Both bounds from the moments of r₁₂: masses 3/2 and 1 with the repulsion e^(−r/10)/(2r)

In the 3D continuum, two particles around a fixed centre have, in scaled units,
H = p₁²/3 + p₂²/2 − 1/r₁ − 1/r₂ + V, with V = e^(−r₁₂/10)/(2r₁₂).
Bound the lowest energy E.

Final and intermediate bounds are rounded outwards (lower ones down, upper ones up), with their terms rounded in the safe direction and Δ down. Gaps come from the printed bounds.

1. The bare state. Without V the ground state is φ = exp(−3r₁/2 − r₂), at −5/4, and the next level is 3/8 higher. That alone gives E ≥ −1.25. Convolving the two clouds gives u = r₁₂ the density −(20.736u − 12.96u²)e^(−2u) + (20.736u + 8.64u²)e^(−3u), so
⟨u⟩ = 1.852, ⟨u²⟩ = 13/3, ⟨u³⟩ = 27491/2250, ⟨u⁴⟩ = 725/18;
⟨ue^(u/10)⟩ ≈ 2.353829, ⟨u²e^(u/10)⟩ ≈ 5.784844, ⟨u³e^(u/10)⟩ ≈ 17.12773, ⟨u⁴e^(u/10)⟩ ≈ 59.28905, ⟨u⁵e^(u/10)⟩ ≈ 234.9324;
⟨e^(−u/10)/u⟩ ≈ 0.6525855, ⟨e^(−u/10)⟩ ≈ 0.8345863, ⟨ue^(−u/10)⟩ ≈ 1.473628, ⟨u²e^(−u/10)⟩ ≈ 3.290028, ⟨u³e^(−u/10)⟩ ≈ 8.854168.

2. Lower bounds. For any f(u), write ⟨f⟩φ as fφ plus a part orthogonal to φ. A state's overlap with the first is limited by its ⟨V⟩, and with the second by its excitation energy, through Cauchy–Schwarz. So E ≥ −5/4 + Δ whenever 0 < Δ < 3/8 and ⟨f⟩²/Δ ≥ ⟨f²/V⟩ + Var f/(3/8 − Δ).
f = 1 is Bazley's choice: ⟨1/V⟩ ≤ 4.7077 allows Δ = 0.2124, so E ≥ −1.0376.
f = 1 − 0.15u: f² = 1 − 0.3u + 0.0225u², ⟨f⟩ ≥ 0.7222, ⟨f²/V⟩ ≤ 2.0075 and Var f ≤ 0.02033. As 0.7222²/0.2414 ≥ 2.0075 + 0.02033/(3/8 − 0.2414), E ≥ −1.0086.
f = 1 − 0.2u + 0.013u²: f² = 1 − 0.4u + 0.066u² − 0.0052u³ + 0.000169u⁴, ⟨f⟩ ≥ 0.68593, ⟨f²/V⟩ ≤ 1.8035 and Var f ≤ 0.01797. As 0.68593²/0.2426 ≥ 1.8035 + 0.01797/(3/8 − 0.2426), E ≥ −1.0074.

3. Upper bounds. The trial state g(u)φ lies ⟨(5/6)g′² + Vg²⟩/⟨g²⟩ above −5/4.
g = 1: E ≤ −5/4 + 0.32630 = −0.9237.
g = 1 + 0.35u: g² = 1 + 0.7u + 0.1225u² and g′² = 0.1225, so E ≤ −5/4 + (0.1021 + 0.70866)/2.8272 ≤ −0.9632.
g = 1 + 0.2u + 0.03u²: g² = 1 + 0.4u + 0.1u² + 0.012u³ + 0.0009u⁴ and g′² = 0.04 + 0.024u + 0.0036u², so E ≤ −5/4 + (0.08338 + 0.59062)/2.3570 = −9089/9428 ≤ −0.9640.

Result: −1.0074 ≤ E ≤ −0.9640. Relative to the trial energy's rise above step 1, 0.286, the gaps are 25.7% (constant f), 15.6% (linear f) and 15.2% (quadratic f).

Second case. Two particles around a fixed centre have, in scaled units,
H = p₁²/3 + p₂²/2 − 1/r₁ − 1/r₂ + V, with V = e^(−r₁₂/10)/(3r₁₂).

1. The bare state. Without V the ground state is φ = exp(−3r₁/2 − r₂), at −5/4, and the next level is 3/8 higher. That alone gives E ≥ −1.25. Convolving the two clouds gives u = r₁₂ the density −(20.736u − 12.96u²)e^(−2u) + (20.736u + 8.64u²)e^(−3u), so
⟨u⟩ = 1.852, ⟨u²⟩ = 13/3, ⟨u³⟩ = 27491/2250, ⟨u⁴⟩ = 725/18;
⟨ue^(u/10)⟩ ≈ 2.35383, ⟨u²e^(u/10)⟩ ≈ 5.78484, ⟨u³e^(u/10)⟩ ≈ 17.1277, ⟨u⁴e^(u/10)⟩ ≈ 59.2890, ⟨u⁵e^(u/10)⟩ ≈ 234.932;
⟨e^(−u/10)/u⟩ ≈ 0.652586, ⟨e^(−u/10)⟩ ≈ 0.834586, ⟨ue^(−u/10)⟩ ≈ 1.47363, ⟨u²e^(−u/10)⟩ ≈ 3.29003, ⟨u³e^(−u/10)⟩ ≈ 8.85417.

2. Lower bounds. Now E ≥ −5/4 + Δ whenever 0 < Δ < 3/8 and ⟨f⟩²/Δ ≥ ⟨f²/V⟩ + Var f/(3/8 − Δ).
f = 1 is Bazley's choice: ⟨1/V⟩ ≤ 7.0615 allows Δ = 0.1416, so E ≥ −1.1084.
f = 1 − 0.18u: f² = 1 − 0.36u + 0.0324u², ⟨f⟩ ≥ 0.66664, ⟨f²/V⟩ ≤ 2.4787 and Var f ≤ 0.02928. As 0.66664²/0.1695 ≥ 2.4787 + 0.02928/(3/8 − 0.1695), E ≥ −1.0805.
f = 1 − 0.3u + 0.028u²: f² = 1 − 0.6u + 0.146u² − 0.0168u³ + 0.000784u⁴, ⟨f⟩ ≥ 0.56573, ⟨f²/V⟩ ≤ 1.7152 and Var f ≤ 0.02773. As 0.56573²/0.1727 ≥ 1.7152 + 0.02773/(3/8 − 0.1727), E ≥ −1.0773.

3. Upper bounds. The trial state g(u)φ lies ⟨(5/6)g′² + Vg²⟩/⟨g²⟩ above −5/4.
g = 1: E ≤ −5/4 + 0.21753 ≤ −1.0324.
g = 1 + 0.2u: g² = 1 + 0.4u + 0.04u² and g′² = 0.04, so E ≤ −5/4 + (0.03334 + 0.34846)/1.9141 ≤ −1.0505.
A quadratic term would gain less than 0.0004 (uncertified).

Result: −1.0773 ≤ E ≤ −1.0505. Relative to the trial energy's rise above step 1, 0.1995, the gaps are 29.0% (constant f), 15.0% (linear f) and 13.4% (quadratic f).

Third case. Two particles around a fixed centre have, in scaled units,
H = p₁²/3 + p₂²/2 − 1/r₁ − 1/r₂ + V, with V = e^(−r₁₂/10)/(4r₁₂).

1. The bare state. As in the last case.

2. Lower bounds. Now E ≥ −5/4 + Δ whenever 0 < Δ < 3/8 and ⟨f⟩²/Δ ≥ ⟨f²/V⟩ + Var f/(3/8 − Δ).
f = 1 is Bazley's choice: ⟨1/V⟩ ≤ 9.4154 allows Δ = 0.1062, so E ≥ −1.1438.
f = 1 − 0.2u: f² = 1 − 0.4u + 0.04u², ⟨f⟩ ≥ 0.6296, ⟨f²/V⟩ ≤ 2.9001 and Var f ≤ 0.03614. As 0.6296²/0.1300 ≥ 2.9001 + 0.03614/(3/8 − 0.1300), E ≥ −1.12.
f = 1 − 0.35u + 0.036u²: f² = 1 − 0.7u + 0.1945u² − 0.0252u³ + 0.001296u⁴, ⟨f⟩ ≥ 0.5078, ⟨f²/V⟩ ≤ 1.7847 and Var f ≤ 0.03288. As 0.5078²/0.1342 ≥ 1.7847 + 0.03288/(3/8 − 0.1342), E ≥ −1.1158.

3. Upper bounds. The trial state g(u)φ lies ⟨(5/6)g′² + Vg²⟩/⟨g²⟩ above −5/4.
g = 1: E ≤ −5/4 + 0.16315 ≤ −1.0868.
g = 1 + 0.14u: g² = 1 + 0.28u + 0.0196u² and g′² = 0.0196, so E ≤ −5/4 + (0.01634 + 0.22879)/1.6034 ≤ −1.0971.
A quadratic term would gain less than 0.0003 (uncertified).

Result: −1.1158 ≤ E ≤ −1.0971. Relative to the trial energy's rise above step 1, 0.1529, the gaps are 30.5% (constant f), 15.0% (linear f) and 12.2% (quadratic f).